A two-dimensional donor in a magnetic field, with a flux line: moment bounds

In effective atomic units H = ½(p + A)² − 1/r in the continuum plane, with A_φ = 0.25r + (1/3)/r and no spin. Enclose E, the lowest level that goes as e^(imφ) with m = −3 and vanishes at the origin.

Bounds are rounded outwards (lower ones down, upper ones up). Gaps and percentages come from the printed numbers.

The radial potential is (32/9)/r² − 1/r − 2/3 + 0.03125r². Without the charge, the lowest radial function is g = r^(8/3) exp(−0.125r²), at 0.25. Write E = 0.25 − b. Then b > 0, and dropping the r² term gives b ≤ 4187/4332.

The true radial function ψ is positive, so μⱼ = ∫rʲgψ dr are moments of a positive measure. Testing the equation against rʲg gives (b + 0.25j)μⱼ₊₁ = μⱼ + ½j(j + 16/3)μⱼ₋₁. From μ₀ = 1,
  μ₁ = 1/b
  μ₂ = (μ₁ + (19/6)μ₀)/(b + 0.25) = (12 + 38b)/[3b(1 + 4b)]
  μ₃ = (μ₂ + (22/3)μ₁)/(b + 0.5) = (68 + 252b)/[3b(1 + 4b)(1 + 2b)]
  μ₄ = (μ₃ + (25/2)μ₂)/(b + 0.75) = (872 + 4108b + 3800b²)/[3b(1 + 4b)(1 + 2b)(3 + 4b)]
  μ₅ = (μ₄ + (56/3)μ₃)/(b + 1) = (14040 + 69892b + 67848b²)/[9b(1 + 4b)(1 + 2b)(3 + 4b)(1 + b)]
  μ₆ = (μ₅ + (155/6)μ₄)/(b + 1.25) = (326480 + 1823368b + 2722872b² + 1178000b³)/[9b(1 + 4b)(1 + 2b)(3 + 4b)(1 + b)(5 + 4b)]

So every Hankel determinant of the moments is positive. Each is cleared of positive factors here, and solved within the interval left so far.
  μ₀μ₂ − μ₁²: −3 + 38b² > 0, so b ≥ 0.28097.
  μ₁μ₃ − μ₂²: 15 + 93b − 61b² − 722b³ > 0, so b ≤ 0.38703.
  3×3, from μ₀ to μ₄: 414 + 1521b − 17292b² − 80652b³ + 77488b⁴ + 691984b⁵ + 646912b⁶ > 0, so b ≥ 0.30507.
  3×3, from μ₁ to μ₅: 126 + 164907b + 1818984b² + 5156346b³ − 8774920b⁴ − 66553912b⁵ − 106314544b⁶ − 53786112b⁷ > 0, so b ≤ 0.30970.
  4×4, from μ₀ to μ₆: 4117500 + 114908652b + 1165956687b² + 4494870360b³ − 5632088400b⁴ − 106909384320b⁵ − 316086835568b⁶ − 15184162304b⁷ + 1980302530688b⁸ + 5050488997888b⁹ + 5897299881728b¹⁰ + 3411637694464b¹¹ + 786644992000b¹² > 0, so b ≥ 0.30696.

To illustrate, take b a little off the final result. At b = 0.305, μ₁ to μ₄ are 3.2786885, 11.613253, 44.294371 and 179.58297, and the matrix from μ₀ has pivots 1.00, 0.863 and −0.064. At b = 0.31, μ₁ to μ₅ are 3.225806, 11.41513, 43.29759, 175.4592 and 750.9014, and the matrix from μ₁ has pivots 3.23, 2.90 and −0.67. So both are excluded.

Exact root isolation continues this, with abs(b) taken at the last upper bound:
last moment | degree in b | b ≥ | b ≤ | gap/abs(b) | seconds
μ₂ | 2 | 0.28 | 0.97 | 2.2 | <0.001
μ₃ | 3 | 0.28 | 0.39 | 0.36 | 0.001
μ₄ | 6 | 0.305 | 0.388 | 0.27 | 0.002
μ₅ | 7 | 0.3050 | 0.3097 | 0.015 | 0.003
μ₆ | 12 | 0.3069 | 0.3097 | 0.0091 | 0.008
μ₇ | 14 | 0.30696 | 0.30724 | 9.1e-4 | 0.007
μ₈ | 20 | 0.30709 | 0.30724 | 4.9e-4 | 0.01
μ₉ | 22 | 0.307095 | 0.307114 | 6.2e-5 | 0.02
μ₁₀ | 30 | 0.3071053 | 0.3071138 | 2.8e-5 | 0.04
μ₁₁ | 33 | 0.3071053 | 0.3071066 | 4.2e-6 | 0.07
μ₁₂ | 42 | 0.30710603 | 0.30710656 | 1.7e-6 | 0.1
μ₁₃ | 45 | 0.307106030 | 0.307106112 | 2.7e-7 | 0.1
So −0.057106112 ≤ E ≤ −0.057106030. First-order theory gives b ≈ √0.25·Γ(19/6)/Γ(11/3) ≈ 0.2922, which understates the binding by 4.9%.